Slowest relaxation of a stirred mixture of 3 species

N particles react by
A + B ⇌ A + C, k = 1 forward, 1 back
A + C ⇌ B + C, k = 3 forward, 2 back
at rates k·nn′/N, or k·n(n − 1)/N for like reactants. Bound the master equation's least nonzero decay rate Δ, over all compositions, as N → ∞.

All bounds are rounded outwards (lower ones down, upper ones up). The percentage width comes from the printed bounds.

Write dp/dt = −Hp/N. Detailed balance holds at A:B:C = 2:3:3, so H is similar to a sum of positive terms hᵢⱼ, one for each pair of particles. Two particles: H = [[1,−1,0], [−1,4,−2], [0,−3,2]] on AB,AC,BC; and H = 0 on any other pair. So a pair term has norm at most 5.792.

Upper bounds. The fractions obey a′ = −3ac + 2bc, b′ = −ab + 4ac − 2bc, c′ = ab − ac. Near an equilibrium, linear observables are eigenfunctions up to an error of order 1/√N, so each nonzero eigenvalue x of the linearized dynamics is at least Δ. Among the species present, its matrix is minus the Jacobian. For absent species it is instead minus the rate matrix of one such particle in that background, which counts as lost when a reaction leaves two of them. For example, by composition A:B:C,
1:0:0 has [[0,0,0], [0,1,−1], [0,−1,4]], x(x² − 5x + 3) = 0, so Δ ≤ (5 − √13)/2 ≤ 0.6973.
0:1:0 has [[1,0,0], [0,0,0], [0,0,2]], x(x − 1)(x − 2) = 0, so Δ ≤ 1.
0:0:1 has [[4,−2,0], [−3,2,0], [0,0,0]], x(x² − 6x + 2) = 0, so Δ ≤ 3 − √7 ≤ 0.3543.
2:3:3 has [[9,−6,0], [−9,8,−2], [0,−2,2]]/8, x(8x − 3)(x − 2) = 0, so Δ ≤ 3/8.

Lower bounds. H² sums products of pair terms that coincide (≥ 0), share one particle (T) or are disjoint (R ≥ 0). If T + tR ≥ κH for n particles and some fixed t, averaging over the n-subsets of N particles gives T + tR(n − 3)/(N − 3) ≥ κH(N − 2)/(n − 2). For large N the left side is at most H², so Δ ≥ κ/(n − 2). For n = 3, κ is the least generalized eigenvalue away from the zero mode. On the class of connected states on which H acts:
AAB,AAC,ABB,ABC,ACC,BBC,BCC: H = [[2,−2,0,0,0,0,0], [−2,8,0,−2,0,0,0], [0,0,2,−1,0,0,0], [0,−6,−2,7,−2,−4,0], [0,0,0,−1,8,0,−4], [0,0,0,−3,0,4,0], [0,0,0,0,−6,0,4]], T = [[4,−10,0,2,0,0,0], [−10,34,4,−18,4,8,0], [0,6,2,−4,2,0,0], [6,−54,−8,42,−20,−20,4], [0,6,2,−10,44,4,−24], [0,18,0,−15,6,8,0], [0,0,0,3,−36,0,20]], κ⁶ − 14κ⁵ + 56κ⁴ − 32κ³ − 128κ² + 86κ + 57 = 0, κ = −1.262
That proves nothing.

Lower bounds on Δ as n grows. Knabe's version uses only the n-particle gap ε and the pair term's norm, and the other columns are κ/(n − 2):
n | largest matrix | gap ε of H ≥ | Knabe (ε − 5.792)/(n − 2) | t = 0 | t = 1 | t = 100 | seconds
3 | 7 | 0.9024 | none | fails (≈ −1.3) | fails (≈ −1.3) | fails (≈ −1.3) | 0.01
4 | 12 | 0.9963 | none | fails (≈ −0.76) | fails (≈ −0.55) | fails (≈ −0.037) | 0.01
5 | 18 | 1.148 | none | fails (≈ −0.51) | fails (≈ −0.24) | 0.159 | 0.01
7 | 33 | 1.563 | none | fails (≈ −0.25) | 0.0185 | 0.290 | 0.02
10 | 63 | 2.412 | none | fails (≈ −0.060) | 0.131 | 0.342 | 0.03
15 | 133 | 4.261 | none | 0.0163 | 0.226 | 0.3519 | 0.09
25 | 348 | 8.033 | 0.0974 | 0.0476 | 0.294 | 0.3530 | 0.8

So 0.3530 ≤ Δ ≤ 0.3543, a width of 0.37% of the upper bound. A worst state (uncertified) at n = 25, t = 100 has mean composition 1:3:96%, against 0:0:100% for the best equilibrium above.